At which order in the interaction does each density-matrix bound fail? Sulfur dichloride (SCl₂), (14e, 9o)

The model geometry is C2v, with these bond lengths in Å: each S–Cl 2.04. Angle: Cl1–S–Cl2 104°. H is the Coulomb Hamiltonian of 14 electrons in the 9 active orbitals of a ¹A₁ CASSCF/cc-pVDZ solution, with 18 inner orbitals (9 a₁, 1 a₂, 2 b₁, 6 b₂) kept full. The orbitals listed are the canonical Hartree–Fock orbitals of this H. This finite model is defined by its integrals in double precision, and its lower bounds say nothing about the continuum.

Orbitals (C2v labels; main atomic weights):
1 (a₁): σ(S–Cl); S 3s 55%, Cl 3p 38%
2 (b₂): σ(S–Cl); Cl 3p 63%, S 3p 34%
3 (b₁): π(S–Cl); Cl 3p 62%, S 3p 37%
4 (a₁): nonbonding; S 3p 47%, Cl 3p 37%
5 (a₂): nonbonding π; Cl 3p 100%
6 (b₂): nonbonding; Cl 3p 100%
7 (b₁): π*(S–Cl); S 3p 62%, Cl 3p 38%
8 (a₁): σ*(S–Cl); S 3p 43%, Cl 3p 42%
9 (b₂): σ*(S–Cl); S 3p 58%, Cl 3p 35%

The determinant Φ with occupations |222222200⟩ lies at −1316.5048 hartree. E is H's lowest singlet eigenvalue, in millihartree (mEh) from there, and −E will be called the correlation energy. Now let F be Φ's Fock operator and H(λ) = F + λ(H − F), with integrals again in double precision. E(λ) is its lowest singlet eigenvalue minus ⟨Φ|H(λ)|Φ⟩. How do the lower bounds on E(λ)/λ² depend on λ?

Energy bounds are rounded outwards (lower ones down, upper ones up). The gaps and percentages that follow come from the printed numbers, and are rounded up where marked ≤.

⟨H⟩ is linear in the one- and two-electron density matrices (the moments), so its minimum under conditions that every state obeys is a lower bound, here certified in interval arithmetic. The minimizing moments are called the optimum. With annihilators a, occupations n = a†a and their total N, ⟨B†B⟩ ≥ 0 for any linear combination B of monomials aa (D), a†a† (Q) or a†a (G). For aaa (T1) or a†aa (T2), the three-electron terms cancel in ⟨B†B + BB†⟩ ≥ 0. The moments are spin-invariant, and obey the sum rules ⟨X(N − 14)⟩ = ⟨XS_z⟩ = 0 for X = 1 or a†a.

The orbital energies are −875, −627, −565, −518, −499, −482, −381, 117, 147 mEh. As λ → 0, E/λ² tends to the MP2 energy. In it, moving electrons i,j → a,b gives −c(x² + y² − xy)/Δ, with the repulsion integrals x = (i,a|j,b) and y = (i,b|j,a), the rise Δ in orbital energies, and c = 1, 2 or 4 orderings of the indices. The largest terms are:
2,4 → 8,9: (2,8|4,9) = −39 and (2,9|4,8) = −56, so −4×(39² + 56² − 39×56)/1409 = −7.0
2,2 → 9,9: (2,9|2,9) = 82, so −82²/1548 = −4.3
1,2 → 8,9: (1,8|2,9) = 41 and (1,9|2,8) = 10, so −4×(41² + 10² − 41×10)/1766 = −3.1
4,4 → 8,8: (4,8|4,8) = 59, so −59²/1270 = −2.7
1,1 → 8,8: (1,8|1,8) = 71, so −71²/1984 = −2.5
4,4 → 9,9: (4,9|4,9) = 55, so −55²/1330 = −2.3
2,2 → 8,8: (2,8|2,8) = 45, so −45²/1488 = −1.4
From unrounded integrals, all terms add up to −29.24 (uncertified).

Bounds on E/λ², from above by the numerically exact full-CI state Ψ, with each gap as a share of that correlation energy. Pauli caps each spin orbital at one electron, and – was not solved. At λ = 2, the lowest state is no longer one that resembles Φ.
λ | weight of Φ | upper | D+Pauli | DQ | DG | DQG | DQG+T1 | DQG+T1+T2
1/32 | 0.99998 | −29.529 | −225041 (762002%) | −62.7 (112%) | – | – | −30.298 (2.6%) | –
1/16 | 0.99992 | −29.825 | −113321 (379853%) | −63.2 (112%) | −36.15 (21%) | −30.770 (3.2%) | −30.602 (2.6%) | –
1/8 | 0.9997 | −30.4380 | −57469 (188707%) | −64.3 (111%) | −37.17 (22%) | −31.396 (3.1%) | −31.234 (2.6%) | −30.4382 (≤ 0.00066%)
1/4 | 0.9985 | −31.7503 | −29714 (93487%) | −66.6 (110%) | −39.51 (24%) | −32.749 (3.1%) | −32.599 (2.7%) | −31.7507 (0.0013%)
1/2 | 0.9929 | −34.7889 | −15788 (45282%) | −72.2 (108%) | −45.88 (32%) | −35.941 (3.3%) | −35.810 (2.9%) | −34.7926 (0.011%)
1 | 0.956 | −43.2825 | −8647 (19878%) | −90.1 (108%) | −73.1 (69%) | −45.44 (5.0%) | −45.162 (4.3%) | −43.3330 (0.12%)
2 | 0.000 | −147.488 | −4759 (3127%) | −255.3 (73%) | −227.7 (54%) | −152.47 (3.4%) | −152.24 (3.2%) | −148.158 (0.45%)
−1/2 | 0.9963 | −25.3333 | −28894 (113955%) | −56.0 (121%) | −31.96 (26%) | −26.323 (3.9%) | −26.106 (3.1%) | −25.3350 (0.0067%)
−1 | 0.988 | −22.4338 | −15472 (68867%) | −52.8 (135%) | −32.71 (46%) | −23.621 (5.3%) | −23.424 (4.4%) | −22.4443 (0.047%)
seconds at λ = 1 | – | – | 0.07 | 0.1 | 0.1 | 0.2 | 0.4 | 3.9

If a gap in E goes as λᵖ, then doubling λ multiplies the gap in E/λ² by 2ᵖ⁻².
conditions | λ | p
D+Pauli | 1/32 to 1/16 | 2 + log₂(113291.175/225011.471) = 1.0
DQ | 1/32 to 1/16 | 2 + log₂(33.375/33.171) = 2.0
DG | 1/16 to 1/8 | 2 + log₂(6.732/6.325) = 2.1
DQG | 1/16 to 1/8 | 2 + log₂(0.958/0.945) = 2.0
DQG+T1 | 1/32 to 1/16 | 2 + log₂(0.777/0.769) = 2.0
DQG+T1+T2 | 1/2 to 1 | 2 + log₂(0.0505/0.0037) = 5.8
To judge by these couplings: D+Pauli fails already at first order; DQ, DG, DQG and DQG+T1 get the second-order (MP2) term wrong; DQG+T1+T2 has an error that falls much faster than λ².

An eigenvalue is the least value of a condition's mean square over B with coefficients of norm 1. These are uncertified, like the moments below (– if above −10⁻⁵).
λ | 1/8 | 1/4 | 1/2 | 1 | 2 | −1/2 | −1
G at the DQ optimum | −0.0019 | −0.0084 | −0.040 | −0.21 | −0.91 | −0.020 | −0.058
T1 at the DQG optimum | −0.00001 | −0.00006 | −0.00032 | −0.0023 | −0.037 | −0.00021 | −0.00067
T2 at the DQG optimum | −0.00002 | −0.00009 | −0.00046 | −0.0036 | −0.091 | −0.00032 | −0.0011

At λ = 1/4, the DQ optimum violates G, for example on orbitals 8, 9 [σ*(S–Cl)]. Take B₁ = a†₉↑a₈↓ and B₂ = a†₈↑a₉↓.
rounded mean of | Ψ | DQ
B₁†B₁ = n₈↓(1−n₉↑) = n₈↓ − n₈↓n₉↑ | 0.0005 | 0.0003
B₂†B₂ = (1−n₈↑)n₉↓ = n₉↓ − n₈↑n₉↓ | 0.0004 | 0.0000
B₁†B₂ = a†₈↓a₉↑a†₈↑a₉↓ = −a†₈↑a†₈↓a₉↓a₉↑ | −0.0003 | −0.0009
In the last column B₂ has a mean square of about zero, which by Cauchy–Schwarz leaves no room for such a cross term. For B = B₁ + B₂, ⟨B†B⟩ = 0.0003 + 0.0000 − 2×0.0009 = −0.0015, against 0.0003 in Ψ.

At λ = 1/4, the DQG optimum violates T2, for example on orbitals 1 [σ(S–Cl)], 4 [nonbonding] and 8 [σ*(S–Cl)]. Take B₁ = a†₄↓a₈↑a₁↑ and B₂ = a†₁↓a₈↑a₁↑ (braces are anticommutators).
rounded mean of | Ψ | DQG
{B₁†, B₁} = n₁↑(1−n₄↓)n₈↑ + (1−n₁↑)n₄↓(1−n₈↑) = n₄↓ − n₁↑n₄↓ + n₁↑n₈↑ − n₄↓n₈↑ | 0.000275 | 0.000318
{B₂†, B₂} = n₁↑(1−n₁↓)n₈↑ + (1−n₁↑)n₁↓(1−n₈↑) | 0.000045 | 0.000020
{B₁†, B₂} = −[n₁↑n₈↑ − (1−n₁↑)(1−n₈↑)]a†₁↓a₄↓ = (1 − n₁↑ − n₈↑)a†₁↓a₄↓ | −0.000099 | −0.000101
In the last column the cross term's size exceeds the Cauchy–Schwarz limit √(0.000318×0.000020) = 0.000080. For B = B₁ + 3B₂, ⟨B†B + BB†⟩ = 0.000318 + 9×0.000020 − 6×0.000101 = −0.000108, against 0.000086 in Ψ.

At λ = 2, the DQ optimum violates G, for example on orbitals 5 [nonbonding π], 7 [π*(S–Cl)] and 8, 9 [σ*(S–Cl)]. Take B₁ = a†₉↑a₇↓ and B₂ = a†₈↑a₅↓.
rounded mean of | Ψ | DQ
B₁†B₁ = n₇↓(1−n₉↑) = n₇↓ − n₇↓n₉↑ | 0.002 | 0.219
B₂†B₂ = n₅↓(1−n₈↑) = n₅↓ − n₅↓n₈↑ | 0.041 | −0.008
B₁†B₂ = a†₇↓a₉↑a†₈↑a₅↓ = −a†₇↓a†₈↑a₉↑a₅↓ | 0.005 | 0.274
The last column's −0.008 for B₂ is already impossible, and the cross term makes it worse. For B = B₁ − B₂, ⟨B†B⟩ = 0.219 − 0.008 − 2×0.274 = −0.337, against 0.033 in Ψ.

At λ = 2, the DQG optimum violates T1, for example on orbitals 3 [π(S–Cl)], 4 [nonbonding] and 7 [π*(S–Cl)]. Take B₁ = a₄↑a₃↓a₃↑, B₂ = a₇↓a₇↑a₄↑, B₃ = a₇↑a₄↑a₃↓ and B₄ = a₇↓a₄↑a₃↑.
rounded mean of | Ψ | DQG
{B₁†, B₁} = n₃↑n₃↓n₄↑ + (1−n₃↑)(1−n₃↓)(1−n₄↑) = 1 − n₃↑ − n₃↓ − n₄↑ + n₃↑n₃↓ + n₃↑n₄↑ + n₃↓n₄↑ | 0.5683 | 0.6045
{B₂†, B₂} = n₄↑n₇↑n₇↓ + (1−n₄↑)(1−n₇↑)(1−n₇↓) | 0.1970 | 0.1928
{B₃†, B₃} = n₃↓n₄↑n₇↑ + (1−n₃↓)(1−n₄↑)(1−n₇↑) | 0.0614 | 0.0623
{B₄†, B₄} = n₃↑n₄↑n₇↓ + (1−n₃↑)(1−n₄↑)(1−n₇↓) | 0.0295 | 0.0532
{B₁†, B₂} = [n₄↑ + (1−n₄↑)]a†₃↑a†₃↓a₇↓a₇↑ = a†₃↑a†₃↓a₇↓a₇↑ | −0.2968 | −0.2768
{B₁†, B₃} = [n₃↓n₄↑ − (1−n₃↓)(1−n₄↑)]a†₃↑a₇↑ = −(1 − n₃↓ − n₄↑)a†₃↑a₇↑ | 0.0707 | 0.0250
{B₁†, B₄} = −[n₃↑n₄↑ − (1−n₃↑)(1−n₄↑)]a†₃↓a₇↓ = (1 − n₃↑ − n₄↑)a†₃↓a₇↓ | −0.0066 | −0.0065
{B₂†, B₃} = [n₄↑n₇↑ − (1−n₄↑)(1−n₇↑)]a†₇↓a₃↓ = −(1 − n₄↑ − n₇↑)a†₇↓a₃↓ | −0.0642 | −0.0546
{B₂†, B₄} = −[n₄↑n₇↓ − (1−n₄↑)(1−n₇↓)]a†₇↑a₃↑ = (1 − n₄↑ − n₇↓)a†₇↑a₃↑ | 0.0001 | 0.0361
{B₃†, B₄} = [n₄↑ + (1−n₄↑)]a†₃↓a†₇↑a₇↓a₃↑ = a†₃↓a†₇↑a₇↓a₃↑ | 0.0255 | 0.0179
For B = 2B₁ + 5B₂ + 5B₃ − 4B₄, the last column gives ⟨B†B + BB†⟩ = 4×0.6045 + 25×0.1928 + 25×0.0623 + 16×0.0532 − 20×0.2768 + 20×0.0250 + 16×0.0065 − 50×0.0546 − 40×0.0361 − 40×0.0179 = −0.1753, against 0.5548 in Ψ.

At λ = −1, the DG optimum violates Q, for example on orbitals 5 [nonbonding π] and 7 [π*(S–Cl)]. Take B₁ = a†₇↑a†₇↓ and B₂ = a†₅↑a†₅↓.
rounded mean of | Ψ | DG
B₁†B₁ = (1−n₇↑)(1−n₇↓) = 1 − n₇↑ − n₇↓ + n₇↑n₇↓ | 0.0003 | 0.0024
B₂†B₂ = (1−n₅↑)(1−n₅↓) = 1 − n₅↑ − n₅↓ + n₅↑n₅↓ | 0.0001 | −0.0002
B₁†B₂ = a₇↓a₇↑a†₅↑a†₅↓ = a†₅↑a†₅↓a₇↓a₇↑ | 0.0001 | 0.0040
The last column's −0.0002 for B₂ is already impossible, and the cross term makes it worse. For B = B₁ − B₂, ⟨B†B⟩ = 0.0024 − 0.0002 − 2×0.0040 = −0.0058, against 0.0002 in Ψ.

The DQ gap is 1.6 times the DG gap with repulsion (λ = 1), and 3.0 times it with attraction (λ = −1).